Exactly solvable pieces for the mixed-spin (2, 1/2) Heisenberg model on the triangle-decorated dice lattice, J = (1, 1, 1/2)

Spins 2 (A and C sites) and 1/2 (B sites) sit on the infinite dice lattice with an extra site joined to both ends of every bond. Its 2D cell has nine sites (A, B1, B2, C1 to C6), and B1(1,0) is B1 shifted by (1,0) cells. Each cell's 18 bonds form three symmetry classes:
class 1, J₁ = 1: A–B1, A–B1(1,0), A–B1(0,1), A–B2, A–B2(−1,0), A–B2(0,−1) (original bonds, making a connected net)
class 2, J₂ = 1: B1–C1, B1–C3(0,−1), B1–C4, B2–C2, B2–C5, B2–C6(0,1) (making three-arm stars)
class 3, J₃ = 1/2: A–C1(1,0), A–C2, A–C3, A–C4, A–C5(−1,0), A–C6 (making six-arm stars)
H = Σ J Sᵢ·Sⱼ counts each bond once, with ħ = 1. Bound the ground-state energy per site, e.

Decimal bounds are rounded outwards (lower ones down, upper ones up). Gaps and percentages come from the printed numbers.

Let cₖ be the mean of ⟨S·S⟩ over class k. The classes have 2/3, 2/3 and 2/3 bonds per site, so e = (2/3)c₁ + (2/3)c₂ + (1/3)c₃. An operator inequality on a small piece, averaged over its symmetry copies, constrains c₁, c₂ and c₃ in any state. Minimizing e under such constraints gives a lower bound. A piece's sites are numbered as listed, and a sum of spins shares its letter with its quantum number.

Single bonds allow −3/2 ≤ c₁, c₂ ≤ 1 for spins 1/2 and 2 and −6 ≤ c₃ ≤ 4 for spins 2 and 2, so e ≥ −4, with the optimum c = (−3/2, −3/2, −6).

Stars.
(a) On the six-arm star {A, C2, C3, C4, C6, C1(1,0), C5(−1,0)}, K = S₂+…+S₇ and T = S₁+K give S₁·K = (1/2)T(T+1) − (1/2)K(K+1) − 3, with minimum −26 at (K, T) = (12, 10) (next −24 at (11, 9), then −22 at (10, 8)). Its six bonds of class 3 give 6c₃ ≥ −26, which the last optimum's −36 violates.
(b) On the six-arm star {B1, A, C1, C4, A(−1,0), A(0,−1), C3(0,−1)}, K = S₂+…+S₇ and T = S₁+K give S₁·K = (1/2)T(T+1) − (1/2)K(K+1) − 3/8, with minimum −13/2 at (K, T) = (12, 23/2) (next −6 at (11, 21/2), then −11/2 at (10, 19/2)). Its bonds 1–2, 1–5, 1–6 (class 1) and 1–3, 1–4, 1–7 (class 2) give 3c₁ + 3c₂ ≥ −13/2, which the last optimum's −9 violates.
By (a) and (b), e = (1/18)(6c₃) + (2/9)(3c₁ + 3c₂) ≥ −13/9 − 13/9 = −26/9, now at c = (−1, −7/6, −13/3).

Simplices.
(c) On the triangle {B1, A, C4}, T = S₁+S₂+S₃ gives S₁·S₂ + S₁·S₃ + S₂·S₃ = (1/2)T(T+1) − 51/8, with minimum −6 at T = 1/2 (next −9/2 at 3/2, then −2 at 5/2). Its bonds 1–2 (class 1), 1–3 (class 2) and 2–3 (class 3) give c₁ + c₂ + c₃ ≥ −6, which the last optimum's −13/2 violates.
By (b) and (c), e = (1/9)(3c₁ + 3c₂) + (1/3)(c₁ + c₂ + c₃) ≥ −13/18 − 2 = −49/18, now at c = (−7/6, −1, −23/6).

Complete multipartite pieces.
(d) On the square {B2, B1(1,0), A, A(1,0)} (opposite corners first), K = S₁+S₂, L = S₃+S₄ and T = K+L give K·L = (1/2)T(T+1) − (1/2)L(L+1) − (1/2)K(K+1), with minimum −5 at (K, L, T) = (1, 4, 3) (next −4 at (1, 3, 2)). Its four bonds of class 1 give 4c₁ ≥ −5, which the last optimum's −14/3 satisfies.
They gain nothing, as c = (−7/6, −1, −23/6) still satisfies the one inequality kept for these pieces.

Pieces with weighted inner bonds.
(e) On the three-triangle windmill {B1, A, C4, C1, A(−1,0), A(0,−1), C3(0,−1)}, K = S₂+S₃, L = S₄+S₅, M = S₆+S₇, N = K+L+M and T = S₁+N give 4S₁·N + S₆·S₇ + S₄·S₅ + S₂·S₃ = 2T(T+1) − 2N(N+1) + (1/2)M(M+1) + (1/2)L(L+1) + (1/2)K(K+1) − 39/2, with minimum −23 at (K, L, M, N, T) = (1, 1, 1, 3, 5/2), (1, 1, 2, 4, 7/2), (1, 2, 2, 5, 9/2) and (2, 2, 2, 6, 11/2) (next −22), up to swapping like groups of sites. Its bonds 1–2, 1–5, 1–6 (class 1), 1–3, 1–4, 1–7 (class 2) and 2–3, 4–5, 6–7 (class 3), counted with their weights, give 12c₁ + 12c₂ + 3c₃ ≥ −23, which the last optimum's −75/2 violates.
By (a) and (e), e = (1/36)(6c₃) + (1/18)(12c₁ + 12c₂ + 3c₃) ≥ −13/18 − 23/18 = −2, now at c = (−1, 1/6, −13/3).

Trial states give upper bounds.
Point the spins in a plane, with A at 0°, B1 at 105°, B2 at 105°, C1 at 210°, C2 at 210°, C3 at 210°, C4 at 210°, C5 at 210°, C6 at 210° in every cell. Then c₁ = cos 105°, c₂ = cos 105° and c₃ = 4cos 150°, so e ≤ −1.4997.
Put C1, C2, C3, C4, C5 and C6 down and A, B1 and B2 up in every cell. Then 0 of 6, 6 of 6 and 6 of 6 bonds are antiparallel, so c = (1, −1, −4) and e ≤ −4/3 < −1.3333.
On each antiparallel bond of class 2, with i up and j down, now apply exp(−2iθ SˣᵢSʸⱼ), and write s = sin θ, u = cos θ. These gates commute, and a partner of spin S shortens a site's mean spin by u^(2S). Summing 2S over a site's partners gives m = 0 (A), 12 (B1, B2) and 1 (C1, C2, C3, C4, C5, C6). With g = uᵐ⁻¹, a gated bond's ⟨S·S⟩ is multiplied by gᵢgⱼ + s(gᵢ + gⱼ), and any other's by u^(2S) for each partner that its ends don't share:
  c₁ = u¹²
  c₂ = −u¹¹ − s − su¹¹
  c₃ = −4u
At s = 0.36, c ≈ (0.4348, −0.9939, −3.7318) and e ≤ −1.6166.
Or isolate the six-arm star {A, C2, C3, C4, C6, C1(1,0), C5(−1,0)}, repeated in every cell, and leave the other two spins unpolarized. Rotation-averaged ground states make all other bonds vanish. On {A, C2, C3, C4, C6, C1(1,0), C5(−1,0)}, K = S₂+…+S₇ and T = S₁+K give (1/2)S₁·K = (1/4)T(T+1) − (1/4)K(K+1) − 3/2, with minimum −13 at (K, T) = (12, 10). So e ≤ (−13)/9 = −13/9 < −1.4444.

Each row keeps the pieces above it, except in the last column. Gaps run from the exact fractions above to the −1.6166 of the gated state, relative to its magnitude.
pieces added | inequalities kept for these pieces (the strongest for each left side) | e ≥ | gap | e ≥ from these and single bonds
single bonds | 6 | −4.0000 | 147% | −4.0000
stars | 14 | −2.8889 | 79% | −2.8889
simplices | 1 | −2.7223 | 68% | −3.0000
complete multipartite pieces | 1 | −2.7223 | 68% | −3.8334
pieces with weighted inner bonds | 58 | −2.0000 | 24% | −2.0364
The last column also rests on:
  4c₁ + 12c₂ + c₃ ≥ −17, from weights 4 (1–2, 1–3, 1–4, 1–5) and 1 (4–5) on the 5-site piece {B1, C1, C3(0,−1), A, C4}
  5c₁ + 4c₂ + 15c₃ ≥ −71, from weights 5 (1–2, 1–3, 1–4, 1–5) and 4 (4–5) on the 5-site piece {A, C2, C3, B1, C4}
  for simplices, e = (1/3)c₁ + (1/3)c₂ + (1/3)(c₁ + c₂ + c₃) ≥ −1/2 − 1/2 − 2 = −3
  for complete multipartite pieces, e = (2/3)c₂ + (1/3)c₃ + (1/6)(4c₁) ≥ −1 − 2 − 5/6 = −23/6
  for pieces with weighted inner bonds, e = (1/660)(4c₁ + 12c₂ + c₃) + (2/165)(5c₁ + 4c₂ + 15c₃) + (1/20)(12c₁ + 12c₂ + 3c₃) ≥ −17/660 − 142/165 − 23/20 = −112/55
Of the inequalities kept in all rows together, 67 aren't printed above, as no bound in the table needs them.

So −2.0000 ≤ e ≤ −1.6166. The gated state leaves slack 3.6092 in (a) and 5.0954 in (e). Multiplied by 1/36 and 1/18, that is 26% and 74% of the gap of 0.3834. With e ≤ −1.6166, single bonds and the lettered inequalities force c₁ ≥ −1.250; −4.334 ≤ c₃ ≤ −2.032.

Varying J₃ alone also uses:
  18c₁ + 18c₂ + 3c₃ ≥ −30, from weights 6 (1–2, 1–3, 1–4, 1–5, 1–6, 1–7) and 1 (2–3, 4–5, 6–7) on the three-triangle windmill {B1, A, C4, C1, A(−1,0), A(0,−1), C3(0,−1)}
  24c₁ + 24c₂ + 3c₃ ≥ −40, from weights 8 (1–2, 1–3, 1–4, 1–5, 1–6, 1–7) and 1 (2–3, 4–5, 6–7) on the three-triangle windmill {B1, A, C4, C1, A(−1,0), A(0,−1), C3(0,−1)}
The bound is then a broken line:
J₃ | optimal c | e ≥
0 to 1/8 | (−7/6, −1, 4) | −13/9 + (8/3)J₃
1/8 to 1/6 | (−7/6, −1/2, 0) | −10/9
1/6 to 1/4 | (−7/6, 0, −3) | −7/9 − 2J₃
1/4 to 2 | (−1, 1/6, −13/3) | −5/9 − (26/9)J₃